Order of two Bloch levels at Γ in a body-centred cubic lattice with space group Ia3̄d

A particle in the infinite continuum has H = −∇² + V, with

V = −2 C₁ + 0.5 C₂
C₁ = sin 2x cos y sin z + cyclic
C₂ = sin 3x sin 2y cos z − cos 3x sin y sin 2z + cyclic

Lengths are in units of a/2π and energies of (2πħ/a)²/2m, for a cube of side a. Reciprocal vectors G = (h, j, l) have integer entries with h + j + l even, and |G|² = h² + j² + l².

At Bloch vector k = (0, 0, 0), sector A is even under (x, y, z) → (x + π, −y, z), and odd under (−x, y, z + π) and (x + π/2, −z + 3π/2, −y + π/2). Sector B is odd under (−x, y, z + π), (z + π/2, y + π/2, x + π/2) and (y + π/2, x + π/2, z + π/2). Bound their lowest levels, E_A and E_B, and Δ = E_B − E_A. “+ cyclic” adds the two images, under x → y → z → x, of all the terms before it in its sum.

Bounds are rounded outwards (lower ones down, upper ones up), and each term in a sum's upper bound is rounded up. Percentages, and bounds on Δ for this V, come from the printed numbers.

Term by term V ≥ −(2×3 + 0.5×6) = −9, and subdividing the cell proves V ≥ v = −3.01.

Sector A has symmetrized waves of kinetic energy 2, 4, 6, …, of which twelve are needed.

function | kinetic energy t | mean square
f₁ = cos y sin z | 2 | 1/4
f₂ = sin 2x | 4 | 1/2
f₃ = cos x sin 2y cos z + sin x sin y sin 2z | 6 | 1/4
f₄ = sin 2x cos 2y − sin 2x cos 2z | 8 | 1/2
f₅ = sin 2x cos 2y cos 2z | 12 | 1/8
f₆ = cos 3x sin 2y cos z − sin 3x sin y sin 2z | 14 | 1/4
f₇ = sin x sin 3y sin 2z − cos x sin 2y cos 3z | 14 | 1/4
f₈ = cos x sin 4y cos z − sin x sin y sin 4z | 18 | 1/4
f₉ = sin 2x cos 4y + sin 2x cos 4z | 20 | 1/2
f₁₀ = sin 3x sin 3y sin 2z + cos 3x sin 2y cos 3z | 22 | 1/4
f₁₁ = sin 2x cos 4y cos 2z − sin 2x cos 2y cos 4z | 24 | 1/4
f₁₂ = cos x sin 4y cos 3z + sin x sin 3y sin 4z | 26 | 1/4

C₁f₁ = (1/4) f₂ + (1/4) f₃ + (1/4) f₄ − (1/4) f₅ + (1/4) f₇
C₂f₁ = (1/4) f₃ − (1/4) f₄ + (1/2) f₅ − (1/4) f₆ + (1/4) f₇ + (1/4) f₈ − (1/4) f₉ + (1/4) f₁₀ + (1/4) f₁₁ − (1/4) f₁₂
Vf₁ = −0.5 f₂ − 0.375 f₃ − 0.625 f₄ + 0.75 f₅ − 0.125 f₆ − 0.375 f₇ + 0.125 f₈ − 0.125 f₉ + 0.125 f₁₀ + 0.125 f₁₁ − 0.125 f₁₂

So f₁ has energy θ = 2, and squared couplings (after normalization) w₂ = 0.5²×2 = 0.5, w₃ = 0.375² = 0.140625, w₄ = 0.625²×2 = 0.78125, w₅ = 0.75²/2 = 0.28125, w₆ = 0.125² = 0.015625, w₇ = 0.375² = 0.140625, w₈ = 0.125² = 0.015625, w₉ = 0.125²×2 = 0.03125, w₁₀ = 0.125² = 0.015625, w₁₁ = 0.125² = 0.015625 and w₁₂ = 0.125² = 0.015625. W = V − v is nonnegative with mean 3.01 in f₁, so Cauchy–Schwarz gives W ≥ |Wf₁⟩⟨Wf₁|/⟨f₁, Wf₁⟩ (Aronszajn). This rank-one term lifts the lowest level of −∇² + v from −1.01 to at least E, for any E between that and the next level, 0.99, at which Σ w/(t + v − E) ≤ 3.01²/(E + 1.01) − 3.01. At E = 0.72 the left side is 0.5/0.27 + 0.140625/2.27 + 0.78125/4.27 + 0.28125/8.27 + 0.15625/10.27 + 0.015625/14.27 + 0.03125/16.27 + 0.015625/18.27 + 0.015625/20.27 + 0.015625/22.27 ≤ 1.852 + 0.062 + 0.183 + 0.035 + 0.016 + 0.002 + 0.002 + 0.001 + 0.001 + 0.001 = 2.155 and the right is at least 2.227, so E_A ≥ 0.72. V averages 0 in f₂, so f₁ + u f₂ has energy (2 − 2 u + 8 u²)/(1 + 2 u²), and u = 0.22 gives E_A ≤ 1.78.

Sector B starts at t = 2, 10, 12, …, of which seven are needed.

function | t | mean square
g₁ = sin(x + y) + sin(x − y) + cyclic | 2 | 3
g₂ = sin 3x cos y − cos 3x sin z + cyclic | 10 | 3/2
g₃ = sin 2x sin 2y sin 2z | 12 | 1/8
g₄ = cos 3x cos 2y sin z + sin 3x cos y cos 2z + cyclic | 14 | 3/4
g₅ = cos 4x sin y cos z + cyclic | 18 | 3/8
g₆ = sin(3x + 3y) + sin(3x − 3y) + cyclic | 18 | 3
g₇ = cos 4x sin 3y cos z − cos 4x sin y cos 3z + cyclic | 26 | 3/4

C₁g₁ = (1/2) g₁ + (1/2) g₂ + (3/2) g₃ − (1/2) g₄
C₂g₁ = (1/2) g₂ + 3 g₃ + g₄ − g₅ − (1/2) g₆ − (1/2) g₇
Vg₁ = −g₁ − 0.75 g₂ − 1.5 g₃ + 1.5 g₄ − 0.5 g₅ − 0.25 g₆ − 0.25 g₇

Here θ = 2 − 1 = 1, and w₂ = 0.75²/2 = 0.28125, w₃ = 1.5²/24 = 0.09375, w₄ = 1.5²/4 = 0.5625, w₅ = 0.5²/8 = 0.03125, w₆ = 0.25² = 0.0625 and w₇ = 0.25²/4 = 0.015625. Now W has mean 2.01, and E = 0.88 lies between −1.01 and 6.99. The sum is 0.28125/6.11 + 0.09375/8.11 + 0.5625/10.11 + 0.09375/14.11 + 0.015625/22.11 ≤ 0.047 + 0.012 + 0.056 + 0.007 + 0.001 = 0.123, against 2.01²/1.89 − 2.01 ≥ 0.127, so E_B ≥ 0.88. V averages −0.875 in g₄, so g₁ + u g₄ has energy (1 + 0.75 u + 3.28125 u²)/(1 + 0.25 u²), and u = −0.12 gives E_B ≤ 0.96.

So far −0.9 ≤ Δ ≤ 0.24, which leaves the order open. Now let P project on a sector's n functions of least kinetic energy, listed above or not. Ritz's upper bound ignores the rest. Schur's lower bound keeps the couplings to them, but lowers V to −3.01 among them. Aronszajn's lowers W = V + 3.01 ≥ 0 to WP(PWP)⁻¹PW, and also bounds the second level, which Temple's inequality needs.

sector | n | Ritz (upper) | Schur | Aronszajn | Temple | (upper − best lower)/splitting | time
A | 1 | 2.00 | 0.55 | 0.72 | −116.51 | 195% | 4 ms
A | 3 | 1.71 | 1.47 | 1.49 | 1.21 | 33% | 4 ms
A | 9 | 1.5762 | 1.5661 | 1.5663 | 1.5112 | 1.5% | 5 ms
A | 20 | 1.56759 | 1.56742 | 1.56742 | 1.56569 | 0.026% | 6 ms
A | 44 | 1.5674400 | 1.5674372 | 1.5674372 | 1.5673871 | 0.00043% | 11 ms
B | 1 | 1.00 | 0.87 | 0.88 | 0.82 | 18% | 4 ms
B | 3 | 0.960 | 0.900 | 0.902 | 0.890 | 8.8% | 4 ms
B | 8 | 0.90978 | 0.90949 | 0.90949 | 0.90889 | 0.044% | 4 ms
B | 19 | 0.9095159 | 0.9095147 | 0.9095148 | 0.9095097 | 0.00017% | 5 ms

Hence −0.6579252 ≤ Δ ≤ −0.6579213, and B is lower. Among all the levels at this k (uncertified), E_A is shared by bands 6 to 8 and E_B is band 2.

First-order perturbation theory gives Δ = −1. Second order gives 2 − 0.5/2 − 0.140625/4 − 0.78125/6 − 0.28125/10 − 0.15625/12 − 0.015625/16 − 0.03125/18 − 0.015625/20 − 0.015625/22 − 0.015625/24 ≈ 1.5386 for A, which is provably too low, by about 4.4% of |Δ|. For B it gives 1 − 0.28125/8 − 0.09375/10 − 0.5625/12 − 0.09375/16 − 0.015625/24 ≈ 0.9021, which is provably too low, by about 1.1% of |Δ|.

By Hellmann–Feynman, ⟨C⟩ is a level's slope in that term's amplitude. Every term has mean 0 in f₁. The means in the converged states are uncertified, and the last column is proved.

term | mean in state A | in g₁ | in state B | Δ without the term
C₁ | 0.39 | 1/2 | 0.58 | [−0.00500, −0.00499]
C₂ | −0.04 | 0 | −0.01 | [−0.671, −0.670]